Landau levels with both Rashba and Dresselhaus coupling

An electron in the continuum plane has H = ½π² + 0.4(σ_xπ_y − σ_yπ_x) + 0.3(σ_xπ_x − σ_yπ_y), with π = p + (−y, x) for a field B = 2, Pauli matrices σ and ħ = m = e = 1. With n the Landau index, the parity (−1)ⁿσ_z is conserved. Enclose E, the second Landau level of parity +1.

Bounds, including intermediate ones, are rounded outwards (lower ones down, upper ones up). Relative gaps and percentages come from the printed numbers.

The state (n, σ_z) has energy 2(n + ½). The Rashba term joins (n, ↑) to (n + 1, ↓), with the squared element 2·2·0.4²(n + 1) = 0.64(n + 1). The Dresselhaus term joins (n, ↓) to (n + 1, ↑), with 0.36(n + 1). The sector is a chain with energies aᵢ and bonds bᵢ from i to i + 1:
i | n, spin | aᵢ | bᵢ²
0 | 0, ↑ | 1 | 0.64
1 | 1, ↓ | 3 | 0.72
2 | 2, ↑ | 5 | 1.92
3 | 3, ↓ | 7 | 1.44
4 | 4, ↑ | 9 | 3.2
5 | 5, ↓ | 11 | 2.16
6 | 6, ↑ | 13 | 4.48
7 | 7, ↓ | 15 | 2.88

Cutting the chain gives upper bounds. For lower bounds, Cauchy–Schwarz trades each bond b of the tail for shifts −w and −b²/w of its two sites. If the tail then stays above ε, there are at most as many levels below ε as negative pivots dᵢ = aᵢ − ε − bᵢ²/dᵢ₊₁.

Keep 3 sites, with w alternating between 0.5 and 0.26 from b₂ on. Site 3 becomes 7 − 0.26 − 1.92/0.5 ≥ 2.900, and site 4 becomes 9 − 0.5 − 1.44/0.26 ≥ 2.961. Every two sites these rise by 1.4 and 1.2. At ε = 2.890:
  d₂ = 2.11 − 0.5 ≈ 1.61
  d₁ = 0.11 − 0.72/1.61 ≈ −0.3372
  d₀ = −1.89 + 0.64/0.3372 ≈ 0.0080
With one negative pivot, E ≥ 2.890. The plain cut at ε = 2.971 has
  d₂ = 2.029
  d₁ = 0.029 − 0.72/2.029 ≈ −0.32585
  d₀ = −1.971 + 0.64/0.32585 ≈ −0.0069
With two negative pivots, E ≤ 2.971.

Keep 6 sites, with w alternating between 0.23 and 0.38 from b₅ on. Site 6 becomes 13 − 0.38 − 2.16/0.23 ≥ 3.228695, and site 7 becomes 15 − 0.23 − 4.48/0.38 ≥ 2.980526. Every two sites these rise by 0.87 and 0.63. At ε = 2.891372:
  d₅ = 8.108628 − 0.23 ≈ 7.878628
  d₄ = 6.108628 − 3.2/7.878628 ≈ 5.70246591
  d₃ = 4.108628 − 1.44/5.70246591 ≈ 3.856105666
  d₂ = 2.108628 − 1.92/3.856105666 ≈ 1.610716333
  d₁ = 0.108628 − 0.72/1.610716333 ≈ −0.338378084
  d₀ = −1.891372 + 0.64/0.338378084 ≈ 0.0000034
With one negative pivot, E ≥ 2.891372. The plain cut at ε = 2.891385 has
  d₅ = 8.108615
  d₄ = 6.108615 − 3.2/8.10862 ≈ 5.713973
  d₃ = 4.108615 − 1.44/5.713973 ≈ 3.8566012
  d₂ = 2.108615 − 1.92/3.8566012 ≈ 1.61076731
  d₁ = 0.108615 − 0.72/1.61076731 ≈ −0.338376937
  d₀ = −1.891385 + 0.64/0.338376937 ≈ −0.0000031
With two negative pivots, E ≤ 2.891385.

In exact arithmetic, with gaps relative to the cyclotron energy 2:
sites | first w | lower | upper | relative gap | seconds
2 | 0.46 | 2.88 | 3.29 | 0.21 | 0.03
3 | 0.5 | 2.890 | 2.971 | 0.041 | 0.04
4 | 0.26 | 2.8911 | 2.8971 | 0.0030 | 0.04
5 | 0.41 | 2.89136 | 2.89178 | 2.1e-4 | 0.03
6 | 0.23 | 2.891372 | 2.891385 | 6.5e-6 | 0.03
8 | 0.21 | 2.8913728536 | 2.8913728618 | 4.1e-9 | 0.04

The eigenstate's weights on sites 0 to 5 are about 0.1197, 0.6694, 0.1857, 0.0240, 0.0011 and 5.5e-5 (uncertified). They give ⟨σ_z⟩ ≈ −0.387. Second-order perturbation theory from site 1 gives 3 + 0.64/2 − 0.72/2 ≈ 2.9600, which is above the best upper bound by 3.4% of 2.

The first three levels of each parity:
parity | level | lower | upper
+1 | 1 | 0.69828 | 0.69829
+1 | 2 | 2.89137 | 2.89138
+1 | 3 | 4.57872 | 4.57873
−1 | 1 | 0.80778 | 0.80779
−1 | 2 | 2.61646 | 2.61647
−1 | 3 | 4.92392 | 4.92393
The ground level has parity +1, and the first gap lies between 0.10949 and 0.10951.